The dipole moment μ_z of cis-nitrous acid from energy bounds alone

cis-Nitrous acid, HONO, is a chain H–O–N–O′ with dihedral angle τ (0° is cis), with z pointing from O to N and H in the yz plane on the +y side. It has O–H = 0.99 Å, O–N = 1.37 Å, O′–N = 1.18 Å, ∠HON = 106°, ∠O′NO = 114° and τ = 0°. Ĥ is the Coulomb Hamiltonian of 18 electrons (6 more are frozen) in 11 orbitals: 4a′² 5a′² 6a′² 7a′² 8a′² 1a″² 9a′² 2a″² 10a′² of Hartree–Fock (RHF) in cc-pVDZ, and the lowest 2 of the 4 virtual combinations closest to the STO-3G space. Its rounded integrals define a finite-basis problem, not the continuum one. Energies are in mEh, with totals counted from E(RHF) = −204.660 Eh. The Fock levels are 4a′ −1616 (43% on O′), 5a′ −1412 (56% on O), 6a′ −963 (36% on N), 7a′ −774 (51% on O′), 8a′ −743 (36% on O′), 1a″ −690 (38% on N), 9a′ −604 (51% on O), 2a″ −526 (63% on O), 10a′ −466 (52% on O′), 3a″ 151 (58% on N) and 11a′ 451 (39% on N). Percentages are uncertified weights of orbitals on atoms and, below, of vectors in excitations i → a of the RHF determinant (only the largest are listed).

ψ is the lowest of 642 ¹A′ states (in Cs), and A is the dipole moment μ_z, Σqz over all charges q, about the centre of nuclear charge (in D). Operators are projected on these states. Enclose ⟨A⟩ in ψ from the concavity of the lowest energy of Ĥ + λA, using a sharp floor under the second level and these trial states, found anew at each λ in fixed orbitals: Ritz vectors in the Hartree–Fock determinant's Krylov spaces. Bounds are rounded outwards. Widths are taken from the printed bounds; other table entries, intermediate steps and diagnostics use unrounded values.

As exceptions, the worked example's bounds on ⟨A⟩, its δ, each λ* and ratios quoted in the text come from the printed numbers. The Ritz bound U is rounded up, and Temple's L down.

Shell by shell, RHF gives −1.972 (frozen electrons) − 2×1.573 (4a′) + 2×2.130 (5a′) + 2×0.288 (6a′) − 2×0.802 (7a′) − 2×0.581 (8a′) − 2×0.398 (1a″) + 2×1.707 (9a′) + 2×1.528 (2a″) − 2×1.864 (10a′) ≈ −1.10. A's spectrum lies between A₋ = −24.7 and A₊ = 18.3. With ψ as a trial state, the lowest ¹A′ level of Ĥ + λ(A + 1.1) obeys E₀(λ) ≤ E₀(0) + λ(⟨A⟩ + 1.1). So ⟨A⟩ is enclosed by a Ritz bound U ≥ E₀(0) and Temple's L = E − σ²/(β − E) ≤ E₀(±λ), where E and σ are a trial state's mean energy and spread. β is the second level (at λ = 0, 67% 2a″ → 3a″) rounded down, and is proved by an untimed Cholesky factorization after lifting the lowest state. λ is in mEh per D.

Krylov 6 (6 functions) has U = −79.85. At λ = 5, L = −80.005 − 21.034²/(229 + 80.005) ≈ −81.44, so ⟨A⟩ ≥ −1.1 + (−81.44 + 79.85)/5 ≈ −1.42. At λ = −5, L = −81.218 − 17.869²/(250 + 81.218) ≈ −82.19, so ⟨A⟩ ≤ −1.1 + (−79.85 + 82.19)/5 ≈ −0.63.
λ | E | σ | β | L | ⟨A⟩
−20 | −94.06 | 21.5 | 263 | −95.36 | ≤ −0.32
−10 | −84.05 | 18.3 | 258 | −85.03 | ≤ −0.58
−5 | −81.22 | 17.9 | 250 | −82.19 | ≤ −0.63
−2 | −80.22 | 18.2 | 245 | −81.25 | ≤ −0.40
−1 | −80.01 | 18.4 | 243 | −81.07 | ≤ 0.12
0 | −79.86 | 18.7 | 241 | −80.96 | –
1 | −79.77 | 19.1 | 239 | −80.91 | ≥ −2.16
2 | −79.74 | 19.5 | 236 | −80.94 | ≥ −1.65
5 | −80.00 | 21.0 | 229 | −81.44 | ≥ −1.42
10 | −81.69 | 24.7 | 217 | −83.74 | ≥ −1.49
20 | −89.91 | 35.4 | 187 | −94.43 | ≥ −1.83

Summed over excited states, the uncertified curvature −E₀″(0) is χ = 2×1.30²/321 (67% 2a″ → 3a″) + 2×2.46²/569 (39% 10a′ → 11a′) + 2×1.11²/579 (49% 9a′ 10a′ → 3a″²) + 2×1.95²/653 (51% 9a′ → 11a′) + … ≈ 0.0623. If the uncertainty δ = U − L(0) = 1.11 and χ stayed constant, ±λ would give a width of 2δ/λ + χλ, which is least, 0.74, at λ* = √(2.22/0.0623) ≈ 6.0. Of the actual 0.79, rounding aside, about 44% comes from the errors of L, 40% from curvature and the rest from the error of U. Upper bounds E cannot replace L: doing so at λ = ±0.2 would claim [−0.984, −0.972], and miss the true −0.994.

For each trial space, trying round λ in a range set by λ*, the excitation gap and A's spread, and with the width in units of 0.107, the distance from RHF's −1.101 to the uncertified true −0.994:
trial | dimension | ms each | δ | λ* | best λ tried | lower | upper | width
RHF | 1 | <0.1 | 470 | 120 | 20, −50 | A₋ | 16 | 380
Krylov 2 | 2 | 0.5 | 83 | 52 | 20, −50 | −7 | 5 | 110
Krylov 4 | 4 | 1 | 7.7 | 16 | 10, −20 | −2.2 | 0.2 | 22
Krylov 6 | 6 | 1 | 1.1 | 6.0 | ±5 | −1.42 | −0.63 | 7.4
Krylov 8 | 8 | 2 | 0.22 | 2.7 | ±2 | −1.19 | −0.83 | 3.4
Krylov 12 | 12 | 3 | 0.0070 | 0.47 | ±0.5 | −1.024 | −0.964 | 0.56
Krylov 16 | 16 | 3 | 0.00010 | 0.057 | ±0.05 | −0.9975 | −0.9902 | 0.068

From Krylov 6 to Krylov 16, δ shrinks 11000-fold and the width 110-fold. The RHF value, −1.101205, is first excluded by Krylov 12, and Krylov 16 proves that correlation in this space raises ⟨A⟩ by 0.1037 to 0.1111 D. ⟨A⟩ is negative, as Krylov 6 is the first to prove. Of the uncertified shift, 0.107, changes of occupation (chiefly 1a″ −0.042, 2a″ −0.046, 10a′ −0.022, 3a″ +0.097 and 11a′ +0.038) supply −0.149. The other 0.256 is off-diagonal, A_pq times the density matrix, with its largest terms from 10a′–11a′ (2×2.31×0.0457 ≈ 0.21), 1a″–2a″ (2×3.70×0.0279 ≈ 0.21) and 2a″–3a″ (2×1.98×(−0.0331) ≈ −0.13).

Varying O′–N, with new orbitals but λ kept near its best value above, Krylov 16 gives:
O′–N | RHF value | β − U | δ | λ | lower | upper
1.00 Å | 0.01 | 390 | 2.2×10⁻⁵ | ±0.02 | 0.0881 | 0.0915
1.18 Å | −1.1 | 321 | 0.00010 | ±0.05 | −0.9975 | −0.9902
1.40 Å | −2.04 | 267 | 0.0021 | ±0.2 | −1.820 | −1.786
1.60 Å | −2.62 | 180 | 0.018 | ±0.2 | −2.02 | −1.82
1.90 Å | −2.42 | 106 | 0.80 | ±0.2 | −5.5 | 2.6

So ⟨A⟩ falls at each step up to 1.40 Å, and it has opposite signs at 1.00 Å and 1.18 Å.